Spin-3/2 Ising model on the star lattice, with J₁, J₂, J₃, h and D

The infinite star lattice has sites (0,−5), (−5,0), (5,0), (3,1), (1,3), (0,5), repeated with periods (4,4) and (−4,8), with metric R² = x² + xy + y². Each site has a doubled spin S = ±1 or ±3, and H = Σ J SᵢSⱼ + Σ D Sᵢ² − Σ h Sᵢ, counting each pair once, with couplings labelled by symmetry class.

class | R² | example | pairs per site
1 | 3 | (5,0) to (3,1) | 1
2 | 4 | (3,1) to (1,3) | 1/2
3 | 13 | (5,0) to (1,3) | 2

Bound the ground-state energy per site, E₀, for (J₁, J₂, J₃, h, D) = (4, 3, 1, 33, 3), (3, 2, 1, 4, 1), (4, −2, −2, 1, 4) and (4, 2, 1, 25, −1).

With spatial averages M = ⟨S⟩, Q = ⟨S²⟩ and C = ⟨SᵢSⱼ⟩, the energy per site is E = J₁C₁ + (1/2)J₂C₂ + 2J₃C₃ − hM + DQ. An inequality that holds in every state of a small cluster can be averaged over all the cluster's symmetry images. That makes it a linear constraint on these moments in any configuration, periodic or not. Below, a, b, c, … are the values on a cluster's sites, in order, and brackets give the classes of their pairs. Each step adds a constraint that the last optimum violates, and minimizes E again. The steps were picked from a wider search, with the final certificate known.

For (4, 3, 1, 33, 3), E = −33M + 3Q + 4C₁ + (3/2)C₂ + 2C₃. Term by term, E ≥ −327/2 at the moments (M, Q, C₁, C₂, C₃) = (3, 1, −9, −9, −9).
On the site a (3,1), ⟨(a−2)²⟩ = 4 − 4M + Q ≥ 1, as the sum is odd, so L₁ = 3 − 4M + Q ≥ 0. It was −8 at the last optimum; now linear programming gives E ≥ −279/2 at (3, 9, −9, −9, −9).
On (5,0), (3,1) [in class 1], (a+b−3)² ≥ 1 gives L₂ = 4 − 6M + Q + C₁ ≥ 0. It was −14; now E ≥ −167/2 at (3, 9, 5, −9, −9).
On (3,1), (1,3) [in class 2], (a+b−3)² ≥ 1 gives L₃ = 4 − 6M + Q + C₂ ≥ 0. It was −14; now E ≥ −125/2 at (3, 9, 5, 5, −9).
On (5,0), (1,3) [in class 3], (a+b−3)² ≥ 1 gives L₄ = 4 − 6M + Q + C₃ ≥ 0. It was −14, but (2/3, 9, −9, −9, −9) still reaches −125/2.
On the sites of L₂, (a+b−1)² ≥ 1 gives L₅ = −2M + Q + C₁ ≥ 0. It was −4/3; now E ≥ −117/2 at (1, 9, −7, −7, −7).
On the equilateral triangle a (4,−1), b (5,0), c (3,1) [all pairs in class 1], (a+b+c−4)² ≥ 1 gives L₆ = 5 − 8M + Q + 2C₁ ≥ 0. It was −8; now E ≥ −263/6 at (2/3, 9, −13/3, −9, −9).
On a (4,−1), b (5,0), c (3,1), d (1,3) [ab, ac, bc in class 1; cd in 2; ad, bd in 3], ⟨(a+b+c+d−7)²⟩ = 49 − 56M + 4Q + 6C₁ + 2C₂ + 4C₃ ≥ 1, so L₇ = 24 − 28M + 2Q + 3C₁ + C₂ + 2C₃ ≥ 0. It was −50/3; now E ≥ −57/2 at (0, 5, −5, −9, −5).
On the sites of L₇, ⟨(a+b+c+d−5)²⟩ = 25 − 40M + 4Q + 6C₁ + 2C₂ + 4C₃ ≥ 1, so L₈ = 12 − 20M + 2Q + 3C₁ + C₂ + 2C₃ ≥ 0. It was −12; now E ≥ −51/2 at (3/2, 3, 2, 2, 2).
The certificate is E + 51/2 = (1/2)L₃ + (1/2)L₆ + (3/4)L₇ + (1/4)L₈, in which no term is negative. From above, a search of periodic cells suggests S = +3 at (−1,−3), (4,−3), (7,0), (−4,3), (1,3), (1,8); otherwise S = +1, with periods (8,8), (−8,16) (24-site cell). Per cell SᵢSⱼ sums to 48 over 24, 24 over 12 and 96 over 48 pairs, which matches the optimum, so E₀ = −51/2.
Relative to the ordering energy (a uniformly random configuration’s energy minus this one’s), 15 + 51/2 = 81/2, the gap went 341%, 281%, 143%, 91%, 91%, 81%, 45%, 7.4%, 0, and dropping one constraint reopens it to 14% (L₃), 7.4% (L₆), 22% (L₇) or 7.4% (L₈). For general couplings the multipliers are (J₃ + 2D − J₁ − J₂)/2 on L₁, (J₂ − 2J₃)/2 on L₃, (J₁ − 3J₃)/2 on L₆, (h − 2J₁ − J₂ − 4J₃ − 4D)/8 on L₇ and (2J₁ + J₂ + 12J₃ − h + 4D)/8 on L₈. Varying h alone, the proof holds for 27 ≤ h ≤ 35. Below 27 the structure is beaten by S = +1 everywhere, with moments (1, 1, 1, 1, 1).

For (3, 2, 1, 4, 1), E = −4M + Q + 3C₁ + C₂ + 2C₃. With L₁ to L₈, E ≥ −42 at (−3/2, 6, −9, −9, −9).
On the sites of L₆, (a+b+c)² ≥ 1 gives L₉ = −1 + 3Q + 6C₁ ≥ 0. It was −37; now E ≥ −29 at (−1/2, 9, −13/3, −9, −9).
On (5,0), (3,1), (1,3) [ab in 1; bc in 2; ac in 3], (a+b+c−2)² ≥ 1 gives L₁₀ = 3 − 12M + 3Q + 2C₁ + 2C₂ + 2C₃ ≥ 0. It was −26/3; now E ≥ −235/9 at (−11/9, 9, −13/3, −9, −9).
On (4,−1), (5,0), (1,3) [ab in 1; ac, bc in 3], (a+b+c)² ≥ 1 gives L₁₁ = −1 + 3Q + 2C₁ + 4C₃ ≥ 0. It was −56/3; now E ≥ −179/9 at (−4/9, 9, −13/3, −9, −13/3).
On the sites of L₁₀, (a+b+c)² ≥ 1 gives L₁₂ = −1 + 3Q + 2C₁ + 2C₂ + 2C₃ ≥ 0. It was −28/3; now E ≥ −89/5 at (1/5, 9, −13/3, −13/3, −13/3).
On the sites of L₇, ⟨(a+b+c+d−1)²⟩ = 1 − 8M + 4Q + 6C₁ + 2C₂ + 4C₃ ≥ 1, so L₁₃ = −4M + 2Q + 3C₁ + C₂ + 2C₃ ≥ 0. It was −44/5; now E ≥ −9 at (3/4, 9, −4, −17/2, 11/4).
The certificate is E + 9 = L₁₃ + (9 − Q). Take S = −3 where x + y ≡ 0, 3, 5 mod 8; otherwise S = +3 (12-site cell). Per cell SᵢSⱼ sums to −36 over 12, −18 over 6 and −72 over 24 pairs, and the moments are (0, 9, −3, −3, −3), so E₀ = −9.
Relative to the ordering energy, 5 + 9 = 14, the gap went 236%, 143%, 122%, 78%, 63%, 0, and dropping one constraint reopens it to 63% (L₁₃). The simpler choice of S = −3 where 4x − y ≡ 5, 7 mod 12; S = +3 for 4, 8; otherwise S = +1 (6-site cell) has moments (1/3, 19/3, −3, 19/3, −3), so the certificate's nonzero terms are L₁₃ = 8/3 and 9 − Q = 8/3, and it lies 8/3 + 8/3 = 16/3 above the lower bound.

For (4, −2, −2, 1, 4), E = −M + 4Q + 4C₁ − C₂ − 4C₃. With L₁ to L₁₃, E ≥ −128/3 at (1/3, 1, −1/3, 9, 9).
On the sites of L₄, (a−b+1)² ≥ 1 gives L₁₄ = Q − C₃ ≥ 0. It was −8; now E ≥ −27 at (2/3, 9, −13/3, 9, 9).
On the sites of L₁₁, (a+b−c)² ≥ 1 gives L₁₅ = −1 + 3Q + 2C₁ − 4C₃ ≥ 0. It was −56/3; now E ≥ −25/3 at (2/3, 7/3, −1, 9, 1).
On the sites of L₃, (a−b+1)² ≥ 1 gives L₁₆ = Q − C₂ ≥ 0. It was −20/3, but (2/3, 9, −13/3, 9, 13/3) still reaches −25/3.
On the sites of L₁₀, (a+b−c)² ≥ 1 gives L₁₇ = −1 + 3Q + 2C₁ − 2C₂ − 2C₃ ≥ 0. It was −28/3; now E ≥ −11/3 at (2/3, 9, −13/3, 13/3, 13/3).
On the sites of L₇, ⟨(a+b+c−d−1)²⟩ = 1 − 4M + 4Q + 6C₁ − 2C₂ − 4C₃ ≥ 1, so L₁₈ = −2M + 2Q + 3C₁ − C₂ − 2C₃ ≥ 0. It was −28/3; now E ≥ 1 at (0, 1, −1/3, 1/3, 1/3).
The certificate is E − 1 = (1/8)L₉ + (5/8)L₁₅ + (1/4)L₁₇ + (1/2)L₁₈. Take S = −1 where x − y ≡ 1, 2, 3 mod 8; otherwise S = +1 (12-site cell). Per cell SᵢSⱼ sums to −4 over 12, 2 over 6 and 8 over 24 pairs, which matches the optimum, so E₀ = 1.
Relative to the ordering energy, 20 − 1 = 19, the gap went 230%, 147%, 49%, 49%, 25%, 0, and dropping one constraint reopens it to 11% (L₉), 44% (L₁₅), 6.4% (L₁₇) or 25% (L₁₈). For general couplings the multipliers are (4J₁ + J₂ + 4J₃ − 3h)/24 on L₉, (J₂ − 4J₃ − h)/8 on L₁₅, (−J₂ − h)/4 on L₁₇, h/2 on L₁₈ and (J₂ + 4J₃ + 2h + 4D − 2J₁)/4 on (−1 + Q). Varying J₂ alone, the proof holds for −2 ≤ J₂ ≤ −1.

For (4, 2, 1, 25, −1), E = −25M − Q + 4C₁ + C₂ + 2C₃. With L₁ to L₁₈, E ≥ −95/2 at (3/2, 9, −1, −4, 7/2).
On the sites of L₂, −3a − 3b + ab ≥ −9 in all 4² states, so L₁₉ = 9 − 6M + C₁ ≥ 0. It was −1; now E ≥ −47 at (1, 9, −3, −7, 3).
On a (4,−1), b (5,0), c (3,1), d (1,3), add these lines, whose means follow the arrows:
  −3(a + b + c + d) → −12M
  ab + ac + bc → 3C₁
  cd → C₂
  ad + bd → 2C₃
Over 4⁴ states the least sum is −18, so L₂₀ = 18 − 12M + 3C₁ + C₂ + 2C₃ ≥ 0. It was −4; now E ≥ −93/2 at (3/2, 9, 0, −4, 2).
The certificate is E + 93/2 = (7/16)L₇ + L₁₉ + (9/16)L₂₀ + (15/8)(9 − Q). Take S = −3 at (−1,−3), (4,−3), (7,0), (−4,3), (1,3), (1,8); otherwise S = +3, with periods (8,8), (−8,16) (24-site cell). Per cell SᵢSⱼ sums to 0 over 24, 0 over 12 and 0 over 48 pairs, and the moments are (3/2, 9, 0, 0, 0), so E₀ = −93/2.
Relative to the ordering energy, −5 + 93/2 = 83/2, the gap went 2.4%, 1.2%, 0, and dropping one constraint reopens it to 2.4% (L₁₉) or 1.2% (L₂₀). Dropping just L₇ costs nothing. The simpler choice of S = −3 where x + y ≡ 0 mod 2; otherwise S = +3 (6-site cell) has moments (1, 9, −3, 9, −3), so the certificate's nonzero term is L₇ = 8, and it lies (7/16)·8 = 7/2 above the lower bound.

The searches whose results were kept took 0.2 s.